The low levels of He₂H₈¹¹⁺ as a centred heptagonal bipyramid

Nucleus 1 (charge 1) is at (0,0,0); nuclei 2–8 (charge 1) are at height z = 0, 2 from the z axis, at azimuths 0°, 360/7°, …, 2160/7°; nucleus 9 (charge 2) is at (0,0,1.6); nucleus 10 (charge 2) is at (0,0,−1.6). They are held fixed. An electron in ℝ³, at distances r₁, …, r₁₀ from them, has H = −½Δ − 1/r₁ − … − 1/r₈ − 2/r₉ − 2/r₁₀ in atomic units. Which levels lie below −4.35125, and in what order?

Bounds are rounded outwards (lower ones down, upper ones up). Gaps come from the printed bounds.

The point group D₇h makes the sites within {2–8} and {9,10} equivalent. Its 10 symmetry sectors are named here by a function that belongs to each, about the centroid, (s) being the invariant one and φ the azimuth; (x,y), (xy), (xz), (xyz), (cos 3φ) and (z cos 3φ) are 2-fold. The second level of (s) is called 2(s). One s orbital on each of the 10 sites spans 3×(s), (x,y), (z), (xy) and (cos 3φ), and the 30 p orbitals span 2×(s), 4×(x,y), 3×(z), 2×(xy), 2×(xz), (xyz), 2×(cos 3φ), (z cos 3φ) and (sin 7φ).

The table gives the distances Rᵢⱼ and, from their unrounded values, the potential of the other charges Zⱼ and ⟨H⟩ (rounded up) in each nucleus's own 1s orbital.
site | to 1 | to 2–8 | to 9,10 | Σ Zⱼ/Rᵢⱼ | 1s energy
1 | – | 2 (×7) | 1.6 (×2) | 6.00 | −6.04
2 | 2 | 1.74 (×2), 3.13 (×2), 3.90 (×2) | 2.56 (×2) | 4.37 | −4.70
9 | 1.6 | 2.56 (×7) | 3.2 | 3.98 | −5.97

By Birman–Schwinger, the levels below −(2.95)²/2 are as many as the eigenvalues above 2.95 of Σ ZᵢPᵢₙ/n, where Zᵢ is site i's charge and Pᵢₙ projects on its shell n of Sturmians (hydrogen orbitals with exponent 2.95) in the inner product of −½Δ + 4.35125. Past shell N, replacing 1/n by 0 can only lower that count, and by 1/(N+1) only raise it. The larger count is finite once 12/(N+1) < 2.95, from N = 4 on. Interval arithmetic gives these numbers of levels in each sector, and of states in all:
N | (s) | (x,y) | (z) | (xy) | others | states | time
2 | ≥0 | ≥0 | ≥0 | ≥0 | ≥0 | ≥0 | 10 ms
3 | ≥0 | ≥0 | ≥0 | ≥0 | ≥0 | ≥0 | 20 ms
4 | 1–5 | 0–3 | 0–3 | 0–1 | 0–2 | 1–20 | 70 ms
6 | 2–3 | 1 | 1–2 | 0–1 | 0 | 5–9 | 90 ms
8 | 3 | 1 | 1 | 1 | 0 | 8 | 0.2 s
So exactly 8 states, not counting spin, lie below −4.35125.

Moving the exponent from 2.95 until a count changes encloses each level E.
level | N=4 (0.2 s) | N=8 (0.2 s) | N=15 (3.3 s) | functions | last gap/(−E)
1(s) | [−8.09, −5.21] | [−6.58, −6.45] | [−6.524, −6.504] | 614 | 0.3%
2(s) | [−6.43, −3.03] | [−5.57, −5.19] | [−5.421, −5.362] | 614 | 1%
3(s) | [−5.52, −2.82] | [−4.719, −4.631] | [−4.6943, −4.6842] | 614 | 0.2%
1(x,y) | [−5.76, −3.78] | [−5.258, −5.219] | [−5.2468, −5.2427] | 960 | 0.08%
1(z) | [−8.08, −3.97] | [−6.21, −5.86] | [−6.071, −6.018] | 537 | 0.9%
1(xy) | [−5.41, −2.68] | [−4.508, −4.414] | [−4.4836, −4.4752] | 948 | 0.2%
Of 12 pairs of levels in different sectors, these columns order 0, 11 and 12. N = 15 proves 1(s) < 1(z) < 2(s) < 1(x,y) < 3(s) < 1(xy).

The first excitation, to 1(z), costs between 0.433 and 0.506.

With all lengths times 2, N = 15 gives 1(s) in [−4.13, −3.87], 1(z) in [−4.13, −3.86], 2(s) in [−3.472, −3.443], 1(x,y) in [−2.9602, −2.9518], 3(s) in [−2.866, −2.844] and 1(xy) in [−2.736, −2.713]. These enclosures don't show that any pair changes order.